Weighted clusters for the spin-1/2 Heisenberg model on the line graph of the Cairo pentagonal lattice, J = (1, 1, 1, 1)

Spins 1/2 sit on the infinite line graph of the Cairo pentagonal lattice (a site on each of its bonds, with two sites joined if those bonds meet). Its 2D cell has ten sites (A1 to A8, B1, B2), and B2(−1,0) is B2 shifted by (−1,0) cells. Each cell's 24 bonds form four symmetry classes:
class 1, J₁ = 1: A1–A5, A1–A8, A2–A3, A2–A6, A3–A4, A4–A6, A5–A7, A7–A8 (making squares)
class 2, J₂ = 1: A1–A7, A2–A4, A3–A6, A5–A8 (making dimers)
class 3, J₃ = 1: A1–B1, A2–B1, A3–B2(−1,0), A4–B1(0,−1), A5–B2, A6–B2, A7–B1(1,0), A8–B2(0,1) (making four-arm stars)
class 4, J₄ = 1: A1–A2, A3–A5(−1,0), A4–A7(−1,−1), A6–A8(0,−1) (making dimers)
H = Σ J Sᵢ·Sⱼ counts each bond once, with ħ = 1. Bound the ground-state energy per site, e.

Bounds are rounded outwards (lower ones down, upper ones up). Unless stated otherwise, gaps and percentages come from the printed numbers.

Let c₁, c₂, c₃, c₄ be the means of ⟨S·S⟩ over each class. Then e = 0.8 c₁ + 0.4 c₂ + 0.8 c₃ + 0.4 c₄. Adding angular momenta shows 2c₁ + c₂ ≥ −3/4 on a triangle (A1, A7, A8) and 2c₃ + c₄ ≥ −3/4 on a triangle (A1, A2, B1). Multiplying by 0.4 and 0.4 and summing gives e ≥ −0.6000.

Any state bounds e from above. These repeat a unit along the given cell vectors, perhaps with commuting or disjoint gates on top, so that interval arithmetic can evaluate them on the infinite lattice.
optimized unit | repeated by | e ≤
ten unentangled spins | (1,0) (0,1) | −0.25 + 10⁻⁶
ten spins with 24 commuting gates exp(−iθSᶻSᶻ), one a bond, in local axes | (1,0) (0,1) | −0.4062
one 16-site and one 4-site cluster | (1,1) (1,−1) | −0.4148
one 16-site and one 4-site cluster joined by four 4-site gates | (1,1) (1,−1) | −0.4397

For Anderson's cluster bound, spread one cell's total couplings, 8 for c₁, 4 for c₂, 8 for c₃ and 4 for c₄, over the matching terms in a cluster, to make an operator W. Averaged over its symmetry copies, ⟨W⟩ = 10e in the ground state, so e ≥ λ/10 for its lowest eigenvalue λ. The weights can be tuned, and other terms added with weights that cancel over equivalent places, since neither changes that average. These are six of 48 clusters tried with tuned weights, each the best trade-off of bound and simplicity in its size range, except V, picked as a weaker contrast:
I, A1 with its five neighbours and one further site: A1, A8, A5, A7, B1, A2, A4(0,1)
II, a class-3 bond with its six neighbours and one further site: A1, B1, A8, A5, A7, A2, A4(0,1), A7(−1,0), A6
III, a pentagon with six of its seven neighbours: A1, A2, A6, B2, A5, A4, A7, A3, A8, A3(1,0), A8(0,−1)
IV, a pentagon with six of its seven neighbours and two further sites: A1, A2, A6, B2, A5, A4, A7, A3, A8, A3(1,0), A8(0,−1), B2(−1,0), B2(0,1)
V, B1 with its four neighbours and eight further sites: B1, A1, A2, A4(0,1), A7(−1,0), A3, A8, A5(−1,0), A6(0,1), A5, A6, A3(0,1), A8(−1,0)
VI, a pentagon with its seven neighbours and two further sites: A1, A2, A6, B2, A5, B1, A4, A7, A3, A8, A3(1,0), A8(0,−1), B2(−1,0), B2(0,1)

The table has certified lower bounds on e, with the number of free weights in brackets. The gap is from a row's best bound to the best trial state's energy, relative to that energy's magnitude, 0.4397.
cluster | sites | bonds by class | equal weights | tuned weights | added pair terms | added four-site terms | gap | seconds
I | 7 | 4+2+3+1 | −0.6794 | −0.5280 (6) | −0.5280 (7) | −0.5280 (8) | 20% | <0.1
II | 9 | 5+2+4+2 | −0.6493 | −0.5153 (9) | −0.5150 (19) | −0.5096 (83) | 16% | 2
III | 11 | 8+4+4+3 | −0.5599 | −0.5061 (6) | −0.5060 (10) | −0.5050 (26) | 15% | 0.6
IV | 13 | 8+4+6+3 | −0.6378 | −0.5061 (7) | −0.5060 (14) | not run | 15% | 5
V | 13 | 8+4+4+4 | −0.6436 | −0.5863 (2) | −0.5844 (4) | not run | 33% | 0.8
VI | 14 | 8+4+8+3 | −0.5825 | −0.5004 (8) | −0.4992 (20) | not run | 14% | 5
On VI, tuned weights close 57% of the gap from −0.5825 and added pair terms 0.84%. The 11 sites of III beat the 13 of V by 0.0794.

Number the sites of VI from 1 to 14. Each row's terms share its weight evenly.
for | terms | equal weight | mean in a ground state of that W | tuned weight
c₁ | 1–5, 2–3 | 2 | 0.046 | 2.9
c₁ | 1–10, 2–9 | 2 | −0.108 | 1.7
c₁ | 3–7, 5–8 | 2 | −0.285 | 2.2
c₁ | 7–9, 8–10 | 2 | 0.010 | 1.2
c₂ | 1–8, 2–7 | 2 | −0.467 | 1.5
c₂ | 3–9, 5–10 | 2 | −0.171 | 2.5
c₃ | 1–6, 2–6 | 2 | −0.287 | 1.6
c₃ | 3–4, 4–5 | 2 | 0.107 | 3.9
c₃ | 4–11, 4–12 | 2 | −0.306 | 2.3
c₃ | 9–13, 10–14 | 2 | −0.668 | 0.2
c₄ | 1–2 | 4/3 | −0.115 | 1.2
c₄ | 3–12, 5–11 | 8/3 | −0.530 | 2.8
Equal weights let c₃ be −0.668 on 9–13 but 0.107 on the equivalent 3–4. Tuning gives these two terms the weights 0.10 and 2.0, and both means become −0.248 in a mixture of the tuned W's lowest states. For total Sᶻ = 0, 1, 2, 3, 4, W's lowest levels are −5.0056, −5.0049, −4.9694, −4.8401, −4.5087, and no other sector goes below the least of them. With these rounded weights, interval Cholesky factorization proves W ≥ −5.0056, so e ≥ −0.5006. The table's −0.5004 comes from a separate certificate, with the weights tuned to seven decimals.

That optimum still tells apart operators that the lattice makes equivalent. Added terms equalize the sets (a), (b) and (c) in turn, each the best of up to four tried, using four of the twelve further free weights.
set | added terms | mean just before its turn | weight
(a) | S·S on 1–14, 2–13 | 0.087 | 0.02
(a) | S·S on 3–6, 5–6 | 0.021 | 0.02
(a) | S·S on 4–7, 4–8 | 0.043 | −0.04
(b) | S·S on 1–7, 2–8 | 0.074 | 0.16
(b) | S·S on 9–12, 10–11 | 0.013 | −0.16
(c) | S·S on 4–6 | −0.052 | 0.04
(c) | S·S on 6–13, 6–14 | −0.133 | −0.04
The twelve earlier weights are now 2.89, 1.84, 2.08, 1.19, 1.57, 2.43, 1.75, 3.79, 2.3, 0.16, 1.3, 2.7. With this rounding, W ≥ −4.9948, so e ≥ −0.4995, a gain of 0.0011. With unrounded weights, the three steps bring 33%, 50% and 17% of the gain. The table's −0.4992 comes from a separate certificate, with all 20 free weights tuned to seven decimals.

The best lower bound is the table's entry for VI with added pair terms, whose certificate isn't printed. So −0.4992 ≤ e ≤ −0.4397, which is 0.1897 to 0.2492 below the unentangled state's −0.25. Diagonalizing 20 sites with periods (1,1) (1,−1) gives an uncertified −0.4869.
uncertified mean | optimum of cluster VI | best trial state | difference × coefficient in e
c₁ | −0.0884 | −0.0725 | 0.0127
c₂ | −0.4175 | −0.4231 | −0.0022
c₃ | −0.2447 | −0.2309 | 0.0110
c₄ | −0.1642 | −0.0696 | 0.0378
The last column adds up to 0.0593, which differs from cluster VI's gap of 0.0595 owing to rounding.

Retuning cluster IV, without added terms, at other values of J₃ gives these bounds, beside its uncertified means:
J₃ | e ≥ | c₁ | c₂ | c₃ | c₄
0.25 | −0.4214 | −0.09 | −0.32 | −0.06 | −0.53
0.5 | −0.4374 | −0.10 | −0.33 | −0.10 | −0.46
0.75 | −0.4644 | −0.11 | −0.35 | −0.17 | −0.32
1.25 | −0.5607 | −0.27 | −0.09 | −0.29 | −0.05
1.5 | −0.6202 | −0.27 | −0.09 | −0.30 | −0.03
2 | −0.7469 | −0.30 | −0.03 | −0.33 | 0.08
Used as a trial state at another J₃, the original ground state has energy e + (0.8 c₃)(J₃ − 1), which can't be below that row's bound. Since e ≤ −0.4397, J₃ = 2 gives c₃ ≥ (−0.7469 + 0.4397)/0.8 ≥ −0.384 and J₃ = 0.25 gives c₃ ≤ (−0.4214 + 0.4397)/(−0.6) ≤ −0.030.